Which solvable potential comes closest to a power plus a logarithm?

In the continuum in three dimensions, H = −∇² + V(r) (ħ = 1, mass ½), with V(r) = r + 0.2 ln r. With n radial nodes, bound the levels (n = 1, ℓ = 2), (n = 3, ℓ = 0), (n = 0, ℓ = 6) and (n = 2, ℓ = 3) by pointwise comparison with solvable potentials. Errors, in brackets, are relative to the kinetic energy.

Bounds are rounded outwards (lower ones down, upper ones up). Errors and the gap come from the printed numbers.

Let U be V plus the centrifugal term. If U − W ≥ c everywhere, min–max puts each level above c plus W's level, and U − W ≤ c puts it below. Each c is proved in interval arithmetic, for rounded parameters. Only some of the forms tried are listed. On each side the last is the best, leaving aside any that barely improves on a simpler one. Errors are measured from the middle of the node count's interval.

For n = 1, ℓ = 2, U = r + 0.2 ln r + 6/r², and a validated node count gives 5.8736 < E < 5.8737, with a kinetic energy near 1.94.
- The Coulomb form, W = s(s − 1)/r² − b/r, has the level −b²/(2n + 2s)². With s = 3 and b = 10.3: W = 6/r² − 10.3/r and U − W ≥ 6.648, tightest at r ≈ 3.1. Adding −(10.3/8)² ≈ −1.658 gives E ≥ 4.99 (46%).
- The Pöschl–Teller form, W = α²s(s − 1)/sinh²(αr) − α²b(b + 1) sech²(αr), has the level −α²(b − s − 2n)² if b > s + 2n. With α = 0.17, s = 2.8 and b = 16.2: W = 0.145656/sinh²(0.17r) − 8.052696 sech²(0.17r) and U − W ≥ 9.6014, tightest at r ≈ 1.6 and 4.6. Adding −(0.17·11.4)² ≈ −3.7558 gives E ≥ 5.845 (1.5%).
- From below, the search found no gain from moving s away from 3 in the Coulomb form.
- The oscillator form, W = s(s − 1)/r² + b²r², has the level b(4n + 2s + 1). With s = 3 and b = 0.368: W = 6/r² + 0.135424r² and U − W ≤ 2.113, tightest at r ≈ 3.9. Adding 0.368·11 ≈ 4.048 gives E ≤ 6.17 (15%).
- The trigonometric Rosen–Morse form, W = s(s − 1)α²/sin²(αr) − bα cot(αr), has the level −b²/(2n + 2s)² + α²(n + s)² inside a wall at π/α. With α = 0.32, s = 4.02 and b = 9.44: W = 1.24317696/sin²(0.32r) − 3.0208 cot(0.32r) and U − W ≤ 4.2358, tightest at r ≈ 1.7 and 4.8. Adding 1.6064² − (9.44/10.04)² ≈ 1.6965 gives E ≤ 5.933 (3.1%).
- From above, the search found no gain from moving s away from 3 in the oscillator form.
The gap is 4.5%. This is how far the two best curves lie from U:
r | 1.2 | 1.8 | 4 | 5 | 6
probability inside r | 2% | 14% | 48% | 84% | 98%
Pöschl–Teller, below | 0.077 | 0.003 | 0.015 | 0.008 | 0.103
trigonometric Rosen–Morse, above | 0.214 | 0.006 | 0.034 | 0.006 | 0.219

For n = 3, ℓ = 0, U = r + 0.2 ln r, and a validated node count gives 7.049 < E < 7.050, with a kinetic energy near 2.33.
- Pöschl–Teller, with α = 0.18, s = 0.89 and b = 16.2: W = −0.00317196/sinh²(0.18r) − 9.027936 sech²(0.18r) and U − W ≥ 9.691, tightest at r ≈ 0.58 and 5.6. Adding −(0.18·9.31)² ≈ −2.808 gives E ≥ 6.88 (7.3%).
- Oscillator, with s = 1 and b = 0.332: W = 0.110224r² and U − W ≤ 2.575, tightest at r ≈ 4.7. Adding 0.332·15 ≈ 4.980 gives E ≤ 7.56 (22%).
- Trigonometric Rosen–Morse, with α = 0.34, s = 2.2 and b = 6.78: W = 0.305184/sin²(0.34r) − 2.3052 cot(0.34r) and U − W ≤ 4.816, tightest at r ≈ 0.87 and 5.8. Adding 1.768² − (6.78/10.4)² ≈ 2.701 gives E ≤ 7.52 (20%).

For n = 0, ℓ = 6, U = r + 0.2 ln r + 42/r², and a validated node count gives 7.46301 < E < 7.46302, with a kinetic energy near 2.45.
- Coulomb, with s = 7 and b = 21.7: W = 42/r² − 21.7/r and U − W ≥ 9.622, tightest at r ≈ 4.6. Adding −(21.7/14)² ≈ −2.403 gives E ≥ 7.21 (10%).
- Pöschl–Teller, with α = 0.11, s = 6.54 and b = 30.3: W = 0.43840236/sinh²(0.11r) − 11.475519 sech²(0.11r) and U − W ≥ 14.28918, tightest at r ≈ 5.7. Adding −(0.11·23.76)² ≈ −6.83090 gives E ≥ 7.4582 (0.20%).
- Oscillator, with s = 7 and b = 0.333: W = 42/r² + 0.110889r² and U − W ≤ 2.56, tightest at r ≈ 4.7. Adding 0.333·15 ≈ 4.9950 gives E ≤ 7.555 (3.8%).
- Trigonometric Rosen–Morse, with α = 0.22, s = 8.58 and b = 20.5: W = 3.14776176/sin²(0.22r) − 4.51 cot(0.22r) and U − W ≤ 5.33551, tightest at r ≈ 3.5 and 5.4. Adding 1.8876² − (20.5/17.16)² ≈ 2.13587 gives E ≤ 7.4714 (0.34%).

For n = 2, ℓ = 3, U = r + 0.2 ln r + 12/r², and a validated node count gives 7.8047 < E < 7.8048, with a kinetic energy near 2.57.
- Coulomb, with s = 4 and b = 17.5: W = 12/r² − 17.5/r and U − W ≥ 8.65, tightest at r ≈ 4.1. Adding −(17.5/12)² ≈ −2.127 gives E ≥ 6.52 (50%).
- Pöschl–Teller, with α = 0.13, s = 3.73 and b = 24.5: W = 0.17209101/sinh²(0.13r) − 10.558275 sech²(0.13r) and U − W ≥ 12.5184, tightest at r ≈ 6.2. Adding −(0.13·16.77)² ≈ −4.7528 gives E ≥ 7.765 (1.5%).
- Oscillator, with s = 4 and b = 0.316: W = 12/r² + 0.099856r² and U − W ≤ 2.83, tightest at r ≈ 5.2. Adding 0.316·17 ≈ 5.372 gives E ≤ 8.21 (16%).
- Trigonometric Rosen–Morse, with α = 0.25, s = 5.46 and b = 15.1: W = 1.521975/sin²(0.25r) − 3.775 cot(0.25r) and U − W ≤ 5.4331, tightest at r ≈ 2.1 and 6.2. Adding 1.865² − (15.1/14.92)² ≈ 2.4540 gives E ≤ 7.888 (3.2%).

By these comparisons, the step from (n = 1, ℓ = 2) up to (n = 3, ℓ = 0) is between 0.94 and 1.68, which proves their order.